Entropy of a five-colour plaquette model on the square lattice

Each site of the infinite square lattice has one of the colours a, b, c, d, e. Counting the distinct colours in it, each 2×2 block has Boltzmann weight 1 with one colour, two colours or three colours; and is otherwise forbidden. Bound κ = lim Z^(1/N), where Z sums these weights on a rectangle of N sites with free boundaries. The entropy per site is ln κ.

Bounds are rounded outwards (lower ones down, upper ones up). Gaps and percentages come from the printed numbers.

Let λₙ and μₙ be the growth factors of Z per row on an open strip and on a cylinder, with rows of n sites. Building Z column by column instead uses a matrix S that is symmetric, because the weights are mirror symmetric. Rayleigh's principle for S, with half of a strip as trial vector, gives κ^(n−m) ≥ λₙ/λₘ for odd m < n, and tr Sⁿ gives κⁿ ≤ μₙ for even n (Calkin–Wilf).

Each growth factor is the top eigenvalue of a transfer matrix T. Rows equivalent under spatial symmetry or any permutation of the states form one class. Entry (i, j) sums the weights of all rows of class j that can follow one of class i. Rows that are forbidden, or that nothing can follow, are left out.

Strip of 1, on a alone: λ₁ = 5.
Strip of 2, on aa, ab: T = [5 20; 5 14], so λ₂ = (19 + √481)/2 ≈ 20.466. Closing it changes nothing, so μ₂ = λ₂.
Strip of 3, on aaa, aab, aba, abc: T = [5 40 20 60; 5 34 14 42; 5 28 14 30; 5 28 10 30] maps (35, 27, 22, 21) to (2955, 2283, 1869, 1781), so 2955/35 ≤ λ₃ ≤ 1869/22. Numerically, λ₃ ≈ 84.693.
Cylinder of 3, on aaa, aab, abc: T = [5 60 60; 5 42 30; 5 30 24] has the characteristic factor x³ − 71x² − 162x + 1260, so μ₃ ≈ 72.983.
Strip of 4, on aaaa, aaab, aaba, aabb, aabc, abab, abac, abba, abbc, abca, abcd: T = [5 40 40 20 120 20 120 20 60 60 120; 5 34 34 20 102 14 84 14 42 42 84; 5 34 28 14 72 14 72 14 42 30 60; 5 40 28 14 84 14 84 20 60 42 84; 5 34 24 14 72 10 60 14 42 30 60; 5 28 28 14 60 14 60 14 30 18 36; 5 28 24 14 60 10 52 10 30 22 40; 5 28 28 20 84 14 60 14 30 30 48; 5 28 28 20 84 10 60 10 30 30 56; 5 28 20 14 60 6 44 10 30 24 42; 5 28 20 14 60 6 40 8 28 21 49] maps (47, 36, 30, 36, 28, 24, 23, 28, 28, 22, 22) to (16395, 12663, 10359, 12651, 9867, 8403, 8067, 9819, 9787, 7755, 7639), so 10359/30 ≤ λ₄ ≤ 7755/22. Numerically, λ₄ ≈ 350.28.
Cylinder of 4, on aaaa, aaab, aabb, aabc, abab, abac, abcd: T = [5 80 40 240 20 120 120; 5 62 28 144 14 72 60; 5 56 34 144 14 60 48; 5 48 24 114 6 44 42; 5 56 28 72 14 60 24; 5 48 20 88 10 46 26; 5 40 16 84 4 26 41] maps (36, 23, 22, 17, 16, 15, 13) to (10660, 6754, 6412, 5052, 4744, 4408, 3867), so 6412/22 ≤ μ₄ ≤ 3867/13. Numerically, μ₄ ≈ 295.33.

Each eigenvalue lies between a Rayleigh quotient and the largest ratio (Tv)ᵢ/vᵢ of a positive vector (Collatz–Wielandt), and what follows uses those enclosures unrounded, or the exact values. The table takes the best m, and gives the least gap so far in ln κ over the entropy, Δ ≈ 1.42 per site. The time at n = 5 includes finding μ₅.
n | m | κ ≥ | κ ≤ | gap/Δ | time
2 | 1 | 4.0931 | 4.5240 | 7.0% | <0.01 s
3 | 1 | 4.1156 | – | 6.7% | <0.01 s
4 | 3 | 4.1359 | 4.1455 | 0.16% | 0.02 s
5 | 3 | 4.1359 | – | 0.16% | 0.09 s
6 | 5 | 4.13603 | 4.13646 | 0.0073% | 0.5 s
7 | 5 | 4.13603 | – | 0.0073% | 0.6 s
8 | 7 | 4.136036 | 4.136060 | 0.00041% | 17 s

Parity matters here: λ₃/λ₂ = 4.1383 exceeds κ.

Altogether 1.4197378 ≤ ln κ ≤ 1.4197437. Averaging each interaction independently, like Pauling, gives κ ≈ 5 × 101/125 = 4.0400, whose logarithm lies 1.7% of Δ below the lower bound.